An acceptor in a spherical valence band in an exchange field

The Luttinger parameters are γ₁ = 1 and γ₂ = γ₃ = 0.35. With spin-3/2 matrices J, in effective atomic units, H = 0.9375p² − 0.35(p·J)² − 0.2J_z − 1/r. Enclose E, the lowest level with F_z = L_z + J_z = 3/2 and odd parity, in the 3D continuum.

Bounds are rounded outwards (lower ones down, upper ones up). Gaps and percentages come from the printed numbers.

The bands' inverse masses are 0.3 and 1.7. At p = 0 the states J_z = 3/2, 1/2, −1/2, −3/2 have energies −0.3, −0.1, 0.1 and 0.3, so the lowest edge is E₀ = −0.3. The kinetic energy is ½p·Gp for a 12×12 matrix G, whose symmetric choice has eigenvalues −0.4 (×4), 1.35 (×6) and 2.75 (×2). The momenta commute, so 0.7iε_abc J_c can be added to G_ab for free, which makes them 0.3 (×10) and 4.5 (×2).

The kinetic energy is at least 0.15p², and the sector's lowest Coulomb level has n = 2, so E ≥ −1/(2·0.3·2²) − 0.3 ≥ −0.7167. From above, the trial function r e^(−λr) with nℓ, m, spin = 2p, 0, 3/2 has ⟨H⟩ = 0.36λ² − 0.5λ − 0.3, and λ = 0.69 gives E ≤ −0.4736.

To prove E ≥ ε, show that H − ε has no negative eigenvalue. For a share t of the kinetic energy, write H − ε = [t(p² + λ²)/2 − 1/r] + W. The bracket is diagonal in the Sturmians, which are Coulomb functions with the common exponent λ and ⟨1/r⟩ = 1. Its entries are tλn − 1, with n = radial nodes + ℓ + 1, so only the first few are negative. W is a sum of squares ‖Xψ‖². Projecting each Xψ on a few Sturmians can only lower it, and leaves a finite matrix (Bazley–Fox).

Now every square is projected on n ≤ N + 1 and ℓ ≤ max ℓ + 1. The upper bound is Rayleigh–Ritz's on n ≤ N, with its own λ, and both are checked in interval arithmetic.
N | max ℓ | functions | λ | t | lower | upper | gap/binding | seconds, given λ
2 | 1 | 2 | 1.5 | 0.298 | −0.642 | −0.523 | 0.37 | 0.08
3 | 2 | 4 | 1.4 | 0.298 | −0.6243 | −0.530 | 0.29 | 0.09
4 | 3 | 10 | 1.4 | 0.298 | −0.6213 | −0.6108 | 0.033 | 0.09
6 | 5 | 26 | 1.4 | 0.298 | −0.62018 | −0.61928 | 0.0028 | 0.1
8 | 6 | 46 | 1.4 | 0.298 | −0.620035 | −0.619888 | 4.6e-4 | 0.1
11 | 7 | 92 | 1.4 | 0.298 | −0.619988 | −0.619955 | 1.0e-4 | 0.2
15 | 8 | 148 | 1.4 | 0.298 | −0.6199747 | −0.6199688 | 1.8e-5 | 0.2
21 | 9 | 280 | 1.4 | 0.298 | −0.6199712 | −0.61997010 | 3.4e-6 | 0.5
29 | 11 | 496 | 1.4 | 0.298 | −0.61997044 | −0.61997019 | 7.8e-7 | 1
The binding energy obeys 0.31997019 ≤ E₀ − E ≤ 0.31997044, and relative gaps use its lower end. The earlier lower bound falls short of the best upper one by 30% (heaviest mass).

At N = 15 and ε = −0.6199747, W = ½p·(G − 0.298)p + diag(0.0279347, 0.2279347, 0.4279347, 0.6279347).

Keeping only the lowest angular momenta, at N = 15 and the same λ, with t searched afresh:
max ℓ | its weight in ψ at N = 29 (uncertified) | lower | upper
1 | 0.9247 | −0.645 | −0.531
3 | 0.0750 | −0.62009 | −0.61961
5 | 3.0e-4 | −0.6199748 | −0.6199683

The best Ritz function's moments (uncertified), with the first trial's in brackets, are ⟨1/r⟩ ≈ 0.719 (0.345), ⟨r⟩ ≈ 1.80 (3.62), ⟨p²⟩ ≈ 2.26 (0.476), ⟨J_z⟩ ≈ 1.30 (1.50) and ⟨J_z²⟩ ≈ 1.91 (2.25).

Other levels, bounded the same way:
sector | level | lower | upper | level − E ≥ | ≤
F_z = 3/2, even | 1 | −1.18263 | −1.18252 | −0.56266 | −0.56254
F_z = 1/2, even | 1 | −1.02003 | −1.01985 | −0.40006 | −0.39987
F_z = 1/2, odd | 1 | −0.53426 | −0.53423 | 0.08571 | 0.08575

Varying the coefficient of −J_z:
coefficient of −J_z | E₀ | binding at least | at most
0 | 0 | 0.38362 | 0.38363
0.1 | −0.15 | 0.34418 | 0.34419
0.2 | −0.3 | 0.31997 | 0.31998
0.4 | −0.6 | 0.29112 | 0.29114
0.8 | −1.2 | 0.26286 | 0.26287